Moment hierarchy for the spin-1/2 Heisenberg model on a 1/4-depleted body-centred cubic lattice, J = (1, 0.5)

Spins 1/2 sit on an infinite body-centred cubic lattice with 1/4 of its sites removed. Its 3D cell has three sites (A1 to A3), and A2(0,−1,1) is A2 shifted by (0,−1,1) cells. Each cell's nine bonds form two symmetry classes:
class 1, J₁ = 1: A1–A2, A1–A2(0,−1,1), A1–A3(−1,0,0), A1–A3(0,0,1), A2–A3, A2–A3(−1,1,0) (making a connected net)
class 2, J₂ = 0.5: A1–A1(1,0,0), A2–A2(1,0,0), A3–A3(1,0,0) (making chains)
H = Σ J Sᵢ·Sⱼ counts each bond once, with ħ = 1. Bound the ground-state energy per site, e.

Bounds and proved ranges are rounded outwards (lower ends down, upper ends up), and a tiny safety margin can shift even round values. Gaps and percentages come from the printed numbers.

Let c₁, c₂ be the means of ⟨S·S⟩ over each class. Then e = 2c₁ + 0.5 c₂. Squares give a first bound. Their four-spin terms cancel by S×S = iS, and an unbonded pair is given its extreme S·S.
Let S be A1's spin, and L₁ the sum over A2, A2(0,−1,1), A3(−1,0,0), A3(0,0,1) and L₂ the sum over A1(1,0,0), A1(−1,0,0). For U = −3.37 S − 0.5 L₁ − 0.23 L₂ + iS×(L₁ + 0.46 L₂) and V = 1.69 + S·(L₁ + 0.46 L₂),
  0 ≤ U†·U + V² = 11.373775 + 11.49 S·L₁ + 5.7822 S·L₂ + L₁² + 0.92 L₁·L₂ + 0.2116 L₂².
On average S·L₁ = 4c₁, S·L₂ = 2c₂, L₁² ≤ 6, L₁·L₂ ≤ 2 and L₂² ≤ 2, so 45.96 c₁ + 11.5644 c₂ ≥ −19.636975.
Multiplying by 0.04352 gives e ≥ −0.85461 + R, with the remainder R = −0.00018 c₁ − 0.00329 c₂ (rounded away from zero). Since c₁ ≤ 1/4 and c₂ ≤ 1/4, R ≥ −0.00087. So e ≥ −0.8555.

Any state bounds e from above. These repeat a unit along the given cell vectors, perhaps with commuting or disjoint gates on top, so that interval arithmetic can evaluate them on the infinite lattice.
optimized unit | repeated by | e ≤
six unentangled spins | (1,0,1) (1,−1,0) (0,1,−1) | −0.625 + 10⁻⁶
six spins with 18 commuting gates exp(−iθSᶻSᶻ), one a bond, in local axes | (1,0,1) (1,−1,0) (0,1,−1) | −0.7485
one 12-site cluster | (2,0,0) (1,0,1) (1,−2,1) | −0.7003
one 12-site cluster joined by three 4-site gates | (2,0,0) (1,0,1) (1,−2,1) | −0.7466

The matrix ⟨P†Q⟩ over any list of operators is positive semidefinite in every state. A ground state averaged over symmetries keeps its energy, so entries can be equated under translations and 12 point operations, and many vanish or coincide by spin symmetries and time reversal. Optimizing over the remaining entries, or moments, is a semidefinite program, whose dual certificate is verified in interval arithmetic. The list is centred on A1, with 1 included, and reach is the sum of an operator's sites' distances from the centre, in bonds. For example, with A1, A2, A1(1,0,0) as sites 0 to 2, the matrix's real part, summed over components, includes
P \ Q | S₀ | S₁ | S₂ | iS₀×S₁ | iS₀×S₂
S₀ | 3/4 | c₁ | c₂ | −c₁ | −c₂
S₁ | c₁ | 3/4 | ⟨S₁·S₂⟩ | c₁ | 0
S₂ | c₂ | ⟨S₁·S₂⟩ | 3/4 | 0 | c₂
iS₀×S₁ | −c₁ | c₁ | 0 | 3/8 − (1/2)c₁ | (1/2)⟨S₁·S₂⟩
iS₀×S₂ | −c₂ | 0 | c₂ | (1/2)⟨S₁·S₂⟩ | 3/8 − (1/2)c₂

rung | operators added (how many) | moments | e ≥ | relative gap to −0.7485 | uncertified c₁, c₂ | seconds
1 | Sᵢ to reach 1 (7) | 7 | −1.8751 | 151% | −0.75, −0.75 | <0.1
2 | Sᵢ to reach 3 (65) | 88 | −1.8751 | 151% | −0.75, −0.75 | <0.1
3 | Sᵢ·Sⱼ on bonds to reach 3 (36) | 163 | −1.1918 | 59% | −0.48, −0.48 | <0.1
4 | Sᵢ×Sⱼ on bonds to reach 3 (36) | 307 | −0.8100 | 8.2% | −0.34, −0.27 | 0.2
5 | rank-2 SᵢSⱼ on bonds to reach 3 (36) | 307 | −0.8100 | 8.2% | −0.34, −0.27 | 0.2
6 | products of spins two steps apart to reach 2 (99) | 827 | −0.7929 | 5.9% | −0.33, −0.26 | 0.9
7 | three-spin products to reach 2 (60) | 1025 | −0.7922 | 5.8% | −0.33, −0.26 | 2
8 | Sᵢ to reach 4 (137); Sᵢ·Sⱼ on bonds to reach 5 (114); Sᵢ×Sⱼ on bonds to reach 5 (114); rank-2 SᵢSⱼ on bonds to reach 5 (114); three-spin products to reach 3 (180) | 4476 | −0.7831 | 4.6% | −0.33, −0.25 | 65
Rank 2 is the symmetric traceless part of the tensor product, and pairs two steps apart get all three products. Three-spin products live on connected triples, as Sᵢ(Sⱼ·Sₖ) and Sᵢ·(Sⱼ×Sₖ). The levels of a three-arm star require c₁ + 2c₂ ≥ −1.25, but rungs 1, 2 and 3 have −2.25, −2.25 and −1.44. Rung 4 has −0.88.

Starting from rung 7's −0.7922, each group of operators is either dropped or extended by one shell, and the extensions' gains were used to choose rung 8:
operators | e ≥ if dropped | next reach (how many) | moments | e ≥ if extended
Sᵢ | −0.8137 | 4 (137) | 1943 | −0.7892
Sᵢ·Sⱼ on bonds | −0.7927 | 5 (114) | 1588 | −0.7921
Sᵢ×Sⱼ on bonds | −0.8047 | 5 (114) | 2147 | −0.7888
rank-2 SᵢSⱼ on bonds | −0.7922 | 5 (114) | 2710 | −0.7922
products of spins two steps apart | −0.8061 | not run | – | –
three-spin products | −0.7929 | 3 (180) | 1540 | −0.7911
Dropping Sᵢ costs most, 0.0215 or 49% of that rung's gap. Of the extensions that were run, that of Sᵢ×Sⱼ on bonds gains most, 0.0034 or 7.8% of that rung's gap. Adding Sᵢ·Sⱼ on bonds gained 0.6833 at first, but only 0.0005 of that is lost by dropping them now.

Rung 8 raises the −0.8555 worked out above to −0.7831, with a separate certificate that isn't printed. So −0.7831 ≤ e ≤ −0.7485, which is 0.1235 to 0.1581 below the unentangled state's −0.625. Quantum Monte Carlo on 1296 sites at temperature 1/40 gives an uncertified −0.7645 ± 0.0002, 54% of the way from the lower bound to the upper. Minimizing and maximizing a mean under rung 7 and e ≤ −0.7485 bounds it too.
symmetry-averaged mean | rung 8, uncertified | best trial state | proved range
c₁ | −0.328 | −0.312 | −0.343 to −0.285
c₂ | −0.255 | −0.248 | −0.355 to −0.129
S·S on A1–A3 (2 steps) | 0.217 | not run | 0.144 to 0.248
S·S on A1–A2(1,0,0) (2 steps) | 0.201 | not run | 0.069 to 0.246
S·S on A1–A1(0,1,0) (3 steps) | −0.201 | not run | −0.367 to 0.006
S·S on A1–A1(0,0,1) (3 steps) | −0.206 | not run | −0.329 to −0.047
S·S on A1–A1(1,−1,0) (4 steps) | 0.194 | not run | not run

At other values of the spin S, rung 7 and a state with commuting gates, its repeating unit and angles chosen afresh for each row, give these bounds, beside the rung's uncertified means, all divided by S²:
S | e/S² ≥ | e/S² ≤ | relative gap | c₁ | c₂ | S·S on A1–A3
1 | −2.8165 | −2.7360 | 2.9% | −1.15 | −1.02 | 0.94
3/2 | −2.7070 | −2.6549 | 2.0% | −1.10 | −1.02 | 0.96
2 | −2.6538 | −2.6152 | 1.5% | −1.07 | −1.01 | 0.97
5/2 | −2.6224 | −2.5917 | 1.2% | −1.06 | −1.01 | 0.98
3 | −2.6016 | −2.5762 | 0.99% | −1.05 | −1.01 | 0.98